Weighted clusters for the spin-1/2 XY model on the martini lattice with centred nonagons, J = (−0.2, 1, −1, −1), Δ = 0

Spins 1/2 sit on the infinite martini lattice with centred nonagons. Its 2D cell has five sites (A, B, C1 to C3), and C1(−1,1) is C1 shifted by (−1,1) cells. Each cell's 15 bonds form four symmetry classes:
class 1, J₁ = −0.2: C1–C2, C1–C3, C2–C3 (making triangles)
class 2, J₂ = 1: B–C1(−1,1), B–C2(−1,0), B–C3 (making three-arm stars)
class 3, J₃ = −1: A–C1, A–C1(−1,0), A–C2(−1,0), A–C2(0,−1), A–C3, A–C3(0,−1) (spokes, making a connected net)
class 4, J₄ = −1: A–B, A–B(0,−1), A–B(1,−1) (spokes, making a connected net)
H = Σ J (SˣᵢSˣⱼ + SʸᵢSʸⱼ + Δ SᶻᵢSᶻⱼ) counts each bond once, with Δ = 0 and ħ = 1. Bound the ground-state energy per site, e.

Bounds are rounded outwards (lower ones down, upper ones up), and a tiny safety margin can shift even round values. Unless stated otherwise, gaps and percentages come from the printed numbers.

Let t₁, t₂, t₃, t₄ be the means of ⟨SˣSˣ + SʸSʸ⟩ over each class and z₁, z₂, z₃, z₄ those of ⟨SᶻSᶻ⟩ over each class. Then e = −0.12 t₁ + 0.6 t₂ − 1.2 t₃ − 0.6 t₄. One bond splits by its total Sᶻ, with levels −0.1, 0.1, 0 in class 1; −0.5, 0.5, 0 in classes 2, 3 and 4. Term by term, e ≥ −(3/5) × 0.1 − (12/5) × 0.5 = −1.2600.

Any state bounds e from above. These repeat a unit along the given cell vectors, perhaps with commuting or disjoint gates on top, so that interval arithmetic can evaluate them on the infinite lattice.
optimized unit | repeated by | e ≤
five unentangled spins | (1,0) (0,1) | −0.3674
five spins with 15 commuting gates exp(−iθSᶻSᶻ), one a bond, in local axes | (1,0) (0,1) | −0.3970
one 16-site and one 4-site cluster | (2,−2) (1,1) | −0.3893
one 15-site cluster joined by three 4-site gates | (1,1) (1,−2) | −0.3973

For Anderson's cluster bound, spread one cell's total couplings, −0.6 for t₁, 3 for t₂, −6 for t₃, −3 for t₄, 0 for z₁, 0 for z₂, 0 for z₃ and 0 for z₄, over the matching terms in a cluster, to make an operator W. Averaged over its symmetry copies, ⟨W⟩ = 5e in the ground state, so e ≥ λ/5 for its lowest eigenvalue λ. The weights can be tuned, and other terms added with weights that cancel over equivalent places, since neither changes that average. These are six of 50 clusters tried with tuned weights, each the best trade-off of bound and simplicity in its size range, except V, picked as a weaker contrast:
I, a triangle with three of its eleven neighbours: A, B, C3, C2(−1,0), C1, A(0,1)
II, a class-4 bond with six of its eleven neighbours: A, B, C3, C2(−1,0), C1, C1(−1,0), A(0,1), A(−1,1)
III, a class-4 bond with eight of its eleven neighbours: A, B, C3, C2(−1,0), C1, C1(−1,0), A(0,1), A(−1,1), C2(0,−1), C3(0,−1)
IV, a triangle with nine of its ten neighbours: A, C1, C3, C2, B, B(1,−1), A(1,0), A(0,1), C2(−1,0), C2(0,−1), C1(−1,0), C3(0,−1)
V, a class-1 triangle with its six neighbours and three further sites: C1, C2, C3, A, A(1,0), A(0,1), B, B(1,0), B(1,−1), A(1,1), A(1,−1), A(−1,1)
VI, a triangle with its ten neighbours and one further site: A, C1, C3, C2, B(0,−1), B, B(1,−1), A(1,0), A(0,1), C2(−1,0), C2(0,−1), C2(−1,−1), C1(−1,0), C3(0,−1)

The table has certified lower bounds on e, with the number of free weights in brackets. The gap is from a row's best bound to the best trial state's energy, relative to that energy's magnitude, 0.3973.
cluster | sites | bonds by class | equal weights | tuned weights | added pair terms | added four-site terms | gap | seconds
I | 6 | 1+2+4+2 | −0.5187 | −0.4552 (10) | none free | −0.4525 (16) | 14% | 0.2
II | 8 | 2+2+6+3 | −0.4715 | −0.4400 (6) | −0.4395 (8) | −0.4387 (27) | 10% | 0.7
III | 10 | 3+2+8+3 | −0.4852 | −0.4294 (10) | −0.4254 (20) | not run | 7.1% | 0.9
IV | 12 | 5+4+10+4 | −0.4871 | −0.4225 (16) | −0.4206 (34) | not run | 5.9% | 4
V | 12 | 3+3+6+9 | −0.5578 | −0.4530 (2) | −0.4409 (4) | not run | 11% | 1
VI | 14 | 5+7+10+5 | −0.4929 | −0.4205 (22) | −0.4169 (52) | not run | 4.9% | 27
On VI, tuned weights close 76% of the gap from −0.4929 and added pair terms 3.8%. The 10 sites of III beat the 12 of V by 0.0155.

Number the sites of III from 1 to 10. Each row's terms share its weight evenly.
for | terms | equal weight | mean in a ground state of that W | tuned weight
t₁ | 3–5, 4–6 | −0.4 | 0.234 | −0.669
t₁ | 9–10 | −0.2 | 0.334 | 0.069
t₂ | 2–3, 2–4 | 3 | −0.305 | 3
t₃ | 1–3, 1–4 | −1.5 | 0.203 | −3.8
t₃ | 1–5, 1–6 | −1.5 | 0.301 | −0.196
t₃ | 1–9, 1–10 | −1.5 | 0.297 | −0.455
t₃ | 3–7, 4–8 | −1.5 | −0.054 | −1.549
t₄ | 1–2 | −1 | −0.095 | −2.019
t₄ | 2–7, 2–8 | −2 | 0.161 | −0.981
z₁ | 3–5, 4–6 | 0 | −0.043 | −0.136
z₁ | 9–10 | 0 | −0.084 | 0.136
z₂ | 2–3, 2–4 | 0 | −0.118 | 0
z₃ | 1–3, 1–4 | 0 | −0.029 | −1.254
z₃ | 1–5, 1–6 | 0 | −0.053 | 0.903
z₃ | 1–9, 1–10 | 0 | −0.050 | 0.613
z₃ | 3–7, 4–8 | 0 | −0.016 | −0.262
z₄ | 1–2 | 0 | 0.010 | −0.038
z₄ | 2–7, 2–8 | 0 | −0.010 | 0.038
Equal weights let t₃ be −0.054 on 3–7 but 0.301 on the equivalent 1–5. Tuning gives these two terms the weights −0.77 and −0.098, and both means become 0.243 in a mixture of the tuned W's lowest states. For total Sᶻ = 0, 1, 2, 3, 4, W's lowest levels are −2.1465, −2.1466, −2.1058, −1.9398, −1.3340, and no other sector goes below the least of them. With these rounded weights, interval Cholesky factorization proves W ≥ −2.1466, so e ≥ −0.4294.

That optimum still tells apart operators that the lattice makes equivalent. Added terms equalize the sets (a), (b) and (c) in turn, each the best of up to four tried, using four of the ten further free weights.
set | added terms | mean just before its turn | weight
(a) | SˣSˣ + SʸSʸ on 3–10, 4–9 | 0.171 | −0.233
(a) | SˣSˣ + SʸSʸ on 5–6 | 0.237 | 0.233
(b) | Sᶻ₄Sᶻ₉, Sᶻ₃Sᶻ₁₀ | −0.022 | −0.191
(b) | Sᶻ₅Sᶻ₆ | 0.032 | 0.191
(c) | SˣSˣ + SʸSʸ on 3–6, 4–5 | 0.200 | −0.005
(c) | SˣSˣ + SʸSʸ on 3–9, 4–10 | 0.191 | −0.046
(c) | SˣSˣ + SʸSʸ on 5–10, 6–9 | 0.248 | 0.051
The 18 earlier weights are now −0.665, 0.065, 3, −3.816, −0.435, −0.27, −1.479, −2.081, −0.919, −0.141, 0.141, 0, −1.299, 0.669, 0.905, −0.275, −0.013, 0.013. With this rounding, W ≥ −2.1320, so e ≥ −0.4264, a gain of 0.003. With unrounded weights, the three steps bring 49%, 37% and 14% of the gain. The table's −0.4254 comes from a separate certificate, with all 20 free weights tuned to seven decimals.

The best lower bound is the table's entry for VI with added pair terms, whose certificate isn't printed. So −0.4169 ≤ e ≤ −0.3973, which is 0.0299 to 0.0495 below the unentangled state's −0.3674. Diagonalizing 15 sites with periods (1,1) (1,−2) gives an uncertified −0.4130.
uncertified mean | optimum of cluster VI | best trial state | difference × coefficient in e
t₁ | 0.2262 | 0.1930 | 0.0040
t₂ | −0.2835 | −0.3007 | −0.0103
t₃ | 0.2511 | 0.2391 | 0.0144
t₄ | −0.1362 | −0.1551 | 0.0113
z₁ | −0.0176 | −0.0063 | 0.0000
z₂ | −0.0953 | −0.1002 | 0.0000
z₃ | −0.0510 | −0.0395 | 0.0000
z₄ | 0.0253 | 0.0225 | 0.0000
The last column adds up to 0.0194, which differs from cluster VI's gap of 0.0196 owing to rounding.

Retuning cluster IV, without added terms, at other values of Δ gives these bounds, beside some of its uncertified means:
Δ | e ≥ | z₁ | z₂ | z₃ | z₄
−0.6 | −0.4904 | 0.04 | 0.12 | −0.10 | −0.13
−0.4 | −0.4499 | −0.03 | 0.04 | −0.05 | −0.08
−0.2 | −0.4281 | −0.03 | −0.03 | −0.05 | −0.04
0.2 | −0.4266 | −0.01 | −0.13 | −0.05 | 0.03
0.4 | −0.4337 | −0.01 | −0.14 | −0.05 | 0.03
0.8 | −0.4535 | −0.01 | −0.15 | −0.04 | 0.02
Used as a trial state at another Δ, the original ground state has energy e + (−0.12 z₁ + 0.6 z₂ − 1.2 z₃ − 0.6 z₄)(Δ), which can't be below that row's bound. Since e ≤ −0.3973, Δ = 0.8 gives −0.12 z₁ + 0.6 z₂ − 1.2 z₃ − 0.6 z₄ ≥ (−0.4535 + 0.3973)/0.8 ≥ −0.071 and Δ = −0.4 gives −0.12 z₁ + 0.6 z₂ − 1.2 z₃ − 0.6 z₄ ≤ (−0.4499 + 0.3973)/(−0.4) ≤ 0.132.